One electron on the bare nuclei of CH₃ClOSi (SMILES O=C([SiH3])Cl)

The 7 nuclei of CH₃ClOSi are fixed by this idealized Z-matrix, in bohr and degrees:
O1
C2 O1 2.3
Si3 C2 3.55 O1 117
Cl4 C2 3.25 O1 128 Si3 180
H5 Si3 2.8 C2 111 O1 120
H6 Si3 2.8 C2 113 O1 0
H7 Si3 2.8 C2 111 O1 −120
One nonrelativistic electron in ℝ³ has H = −½Δ − Σ Zᵢ/rᵢ in atomic units. We enclose the deepest levels of this ion, CH₃ClOSi⁴⁷⁺.

Bounds are rounded outwards (lower ones down, upper ones up). Percentages come from the printed numbers.

Near a nucleus Z, the other 6 attract by Φ + U₁ + U₂ + …, where the multipole Uₗ has the angular mean square (Mₗrˡ)²/(2l+1), so M₁ is the field. Its 1s level should be near e = −Z²/2 − Φ. Distances are shown rounded, but all sums use them unrounded.
Si3: Φ = 8/5.03 + 6/3.55 + 17/5.74 + 3×1/2.8 ≈ 7.315, so e ≈ −105.315. The fields, 0.52 from Cl4, 0.48 from C2, 0.32 from O1, 0.13 from H5 and 2 more, combine to M₁ = 1.08; M₂ = 0.200 and M₃ = 0.077.
Cl4: Φ = 8/5.01 + 6/3.25 + 14/5.74 + 2×1/6.55 + 1/8.17 ≈ 6.312, so e ≈ −150.812. The fields, 0.57 from C2, 0.43 from Si3, 0.32 from O1, 0.023 from H5 and 2 more, combine to M₁ = 1.27; M₂ = 0.270 and M₃ = 0.065.

Cutting space into disjoint balls and their exterior, with Neumann conditions, lowers every level. For a nucleus alone in a ball of radius d, the slopes of hydrogen's regular s and p solutions at Zd give floors, in units of Z²: Cl (d = 0.9) has its first two levels above −0.501×289 and −0.126×289; Si (d = 1) has its first two levels above −0.501×196 and −0.127×196; O (d = 0.6) has no level under −0.509×64; C (d = 0.7) has no level under −0.522×36; H (d = 0.6) has no level under −2.557. In Cl4's ball the others attract by at most Σ Z/(distance − 0.9) ≈ 8/4.11 + 6/2.35 + 14/4.84 + 2×1/5.65 + 1/7.27, which rounds up to 7.9. The exterior's potential is harmonic, so it is lowest on some ball's surface. For each ball, here are that attraction, the floors under its first two levels, and the floor under the potential on its surface.
ball | others | first | second | surface
O1 | 11.1 | −43.7 | – | −24.5
C2 | 17.3 | −36.1 | – | −25.9
Si3 | 9.6 | −107.8 | −34.5 | −23.6
Cl4 | 7.9 | −152.7 | −44.4 | −26.8
H5 (the worst H) | 12.3 | −14.9 | – | −14.0
So at most 2 levels lie under ρ = −44.4, set by Cl4's second level, and the ground energy is at least −152.7, against −1152 for the united atom. The balls tried give no ρ a full hartree above the 1s levels of C and O, so those aren't enclosed.

With that count, Temple's lower bound lies about σ²/(−44.4 − e) under the energy of a trial function with variance σ². A plain 1s has σ² ≈ M₁²/Z² + 9M₂²/2Z⁴ + 45M₃²/Z⁶. The factor 1 + Σ Uₗ(1/(lZ²) + r/((l+1)Z)), over l ≤ L, cancels those multipoles and gains about 9M₁²/4Z⁴ + 15M₂²/2Z⁶ + 525M₃²/8Z⁸.
Si3: σ² ≈ 1.08²/196 + 0.200²/8537 + 0.077²/167323 ≈ 0.0060, and with every remainder bounded it is at most 0.0060, costing 0.0060/60.9 = 9.9×10⁻⁵. Polarizing gains 6.8×10⁻⁵ + 4.0×10⁻⁸ + 2.6×10⁻¹⁰, and leaves σ² ≤ 5.3×10⁻⁶, 7.2×10⁻⁸, 3.4×10⁻⁸ for L = 1, 2, 3.
Cl4: σ² ≈ 1.27²/289 + 0.270²/18560 + 0.065²/536390 ≈ 0.0056, and with every remainder bounded it is at most 0.0056, costing 0.0056/106 = 5.3×10⁻⁵. Polarizing gains 4.3×10⁻⁵ + 2.3×10⁻⁸ + 4.0×10⁻¹¹, and leaves σ² ≤ 4.3×10⁻⁶, 2.3×10⁻⁸, 1.4×10⁻⁸ for L = 1, 2, 3.

Lehmann's method treats the 2 functions together: if (H−λ)(H−ρ) is negative on the span of m of them, m levels lie between λ and ρ. Terms between sites are bounded by Cauchy–Schwarz. This and Ritz's upper bounds take 0.2 s of interval arithmetic. The table has each level's enclosure without polarization, its widths before rounding as L grows, and the best enclosure.
level | near | L=0 | widths at L=1, 2, 3 | best | width/Φ
1 | Cl4 | [−150.812207, −150.812153] | 4×10⁻⁸, 2×10⁻¹⁰, 1×10⁻¹⁰ | [−150.812197204, −150.812197203] | 2×10⁻⁸%
2 | Si3 | [−105.315012, −105.314913] | 9×10⁻⁸, 1×10⁻⁹, 5×10⁻¹⁰ | [−105.314981552, −105.314981550] | 3×10⁻⁸%

To more digits Si3's e is in [−105.3149138, −105.3149137], so level 2 lies between 6.77×10⁻⁵ and 6.79×10⁻⁵ below it. The balls' −152.7 was 1.3% too low.